Closed-form bounds for a ring of 8 sites in the Hubbard model

The eight sites have one orbital each, and the eight bonds are 1–2–…–8 and 1–8. The Hamiltonian is H = −t Σ hᵢⱼ + U Σ nᵢ↑nᵢ↓, where hᵢⱼ = Σσ (c†ᵢσ cⱼσ + h.c.) hops along a bond. Here t = 1 and U = 8, so energies are in units of t.

We bracket E₀, the lowest energy of this finite lattice model with eight electrons, from the bond graph and its spectrum. Working figures are rounded, while bounds come from interval arithmetic.

Bounds are rounded outwards (lower ones down, upper ones up), and working figures to the nearest. Gaps and percentages come from the printed bounds, and a percentage after “at least” is rounded down.

The graph is bipartite, with the four sites 1, 3, 5 and 7 on one sublattice and four on the other, so by Lieb's theorem the ground state has spin 0. Its adjacency matrix A has two zero eigenvalues, and the others are ±x, where y = x² solves y³ − 8y² + 20y − 16 = 0. So x = 2 and 1.4142 (twice). Dropping the repulsion gives E₀ ≥ −2Σx ≥ −9.657.

At half filling the repulsion equals 4Σ(nᵢ − 1)². Give each site all of its repulsion and half of each hop. Its d neighbours act as one orbital with hopping √d/2, so that star's lowest energy is 2 − √(4 + d). With eight of degree 2, E₀ ≥ −8×0.4495 = −3.5960.

Langer and Mattis's bound splits H − 16 by spin, into two copies of Tσ + 2Σsᵢ(nᵢσ − ½), where Tσ is one spin's hopping and sᵢ = 2nᵢ,−σ − 1 = ±1 is conserved. With s the diagonal matrix of those signs, each is at least −½tr√(A² + 4 − 2(As + sA)). Changing sign on one sublattice reverses only the last term, so by concavity it can be dropped:
E₀ ≥ 16 − tr√(A² + 4) ≈ 16 − 2(2.8284 + 2×2.4495) − 2×2 = −3.4548, and the certified bound is E₀ ≥ −3.455.

Counting closed walks avoids the eigenvalues. From tr A² = 16, Jensen's inequality gives E₀ ≥ 16 − 8√(2 + 4) ≥ −3.596. The graph has eight bonds, eight two-bond paths and eight three-bond paths, so tr A⁴ = 2×8 + 4×8 = 48 and tr A⁶ = 2×8 + 12×8 + 6×8 = 160. The Gauss rule with these moments of y = x² has nodes at the roots of y² − 4y + 2, 0.586 and 3.414, with weights 4.000 and 4.000. It can only overestimate √(y + 4), whose fourth derivative is negative, so E₀ ≥ −3.458, which recovers 98% of the 0.141 that Jensen lost.

For upper bounds, let the two spins fill the negative levels of −A with opposite staggered potentials ±Δ. At Δ = 3.8, with ω = √(x² + Δ²), each eigenvalue ±x contributes −x²/ω to the hopping energy and Δ/ω to the total staggered moment.

x | eigenvalues | ω | x²/ω | Δ/ω
2.0000 | 2 | 4.294 | 0.932 | 0.885
1.4142 | 4 | 4.055 | 0.493 | 0.937
0.0000 | 2 | 3.800 | 0.000 | 1.000

The hopping energy is −3.836, and the moment per site is m = 0.9398. Each site's double occupancy is (1 − mᵢ²)/4, and uneven moments only lower the total, so this spin-density wave's repulsion is at most 16(1 − m²) ≈ 1.868, and E₀ ≤ −1.968.

A product of singlets puts the two-electron ground state on 1–8, 2–3, 4–5 and 6–7 (4 − √20 = −0.4721 each). The other four bonds average to zero, so E₀ ≤ −1.888.

With the spin-density wave, −3.455 ≤ E₀ ≤ −1.968, a gap of 76% of that state's binding energy from separate sites. A Lanczos vector over 4900 determinants reaches −2.666, so at least 46% of that gap is on the upper side. The ground state is also a trial state at any other U′, with energy E₀ + (U′ − 8)D, where D = Σ⟨nᵢ↑nᵢ↓⟩. Langer and Mattis's bound is −5.401 at U′ = 4 and −1.763 at U′ = 17.5, so (−1.763 + 2.666)/9.5 ≤ D ≤ (−2.666 + 5.401)/4. The mean double occupancy D/8 therefore lies between 0.011 and 0.086.